A ring of 15 squares around 2/5 of a flux quantum

A B · · ·
C D E F ·
G H ○ I J
K L M N O

A flux f = 2/5 threads the hole ○, and the lettered unit squares are field-free, with Neumann walls. Bound the lowest eigenvalue λ₁ of the continuum magnetic Laplacian.

Bounds, including those on the difference between two levels, are rounded outwards (lower ones down, upper ones up). Gaps and that difference come from the printed bounds.

For an upper bound, let ψ have constant modulus, and let its phase change only across the strips from the hole to the outside: E and M of length 1; GH and IJ of length 2. They add like resistors, to Σ1/length = 3, so λ₁ ≤ (4π/5)²/(15×3) ≤ 0.141.

From below, split ψ into its means on the squares and a remainder, which costs at least π². That gives 1/λ₁ ≤ 1/a + 1/π², where a is the lowest level of the squares' graph Laplacian, with the phase 4π/5 on LM. Less 0.0543, that matrix has these Gaussian pivots:

square | neighbours | diagonal | pivot
A | B C | 1.9457 | 1.946
B | A D | 1.9457 | 1.432
C | A D G | 2.9457 | 2.247
D | B C E H | 3.9457 | 2.425
E | D F | 1.9457 | 1.533
F | E I | 1.9457 | 1.294
G | C H K | 2.9457 | 2.289
H | D G L | 2.9457 | 1.570
I | F J N | 2.9457 | 2.115
J | I O | 1.9457 | 1.473
K | G L | 1.9457 | 1.271
L | H K M | 2.9457 | 0.761
M | L N | 1.9457 | 0.631
N | I M O | 2.9457 | 1.277
O | J N | 1.9457 | 0.0016

All 15 are positive, so a > 0.0543 and λ₁ ≥ 0.0540. On Crouzeix–Raviart triangles of diameter h:

h | edges | Liu's bound | linear Ritz | gap/Ritz | time
1 | 101 | 0.0608 | 0.0799 | 24% | 10 ms
1/2 | 382 | 0.0655 | 0.0733 | 11% | 20 ms
1/4 | 1484 | 0.0676 | 0.0708 | 4.5% | 50 ms
1/8 | 5848 | 0.0685 | 0.0698 | 1.9% | 0.2 s

Given Liu's bound on a higher level, Lehmann–Goerisch with quartic elements encloses two.

f | graph bound | given | λ₁ | λ₂ | strips' bound
1/16 | 0.00144 | λ₃ ≥ 0.654 | 0.001856 to 0.001857 | 0.2764 to 0.2765 | π²/2880 ≤ 0.00343
1/8 | 0.00578 | λ₃ ≥ 0.663 | 0.007386 to 0.007388 | 0.2642 to 0.2643 | π²/720 ≤ 0.0138
1/4 | 0.0226 | λ₃ ≥ 0.69 | 0.02890 to 0.02891 | 0.2231 to 0.2232 | π²/180 ≤ 0.0549
3/8 | 0.0483 | λ₃ ≥ 0.715 | 0.06185 to 0.06186 | 0.1730 to 0.1731 | π²/80 ≤ 0.124
2/5 | 0.0540 | λ₃ ≥ 0.719 | 0.06913 to 0.06914 | 0.1634 to 0.1635 | 16π²/1125 ≤ 0.141
7/16 | 0.0620 | λ₃ ≥ 0.723 | 0.07951 to 0.07953 | 0.1505 to 0.1506 | 49π²/2880 ≤ 0.168
1/2 | 0.0694 | λ₃ ≥ 0.726 | 0.08911 to 0.08912 | 0.1392 to 0.1393 | π²/45 ≤ 0.220

At f = 1/2 they avoid crossing by 0.0500 to 0.0502, and the lower quartic state has these probabilities, in percent and uncertified:

13.7 12.5    ·    ·    ·
12.7 10.6  5.5  1.8    ·
11.5  9.7    ○  0.2 <0.1
10.6  7.8  3.0  0.4 <0.1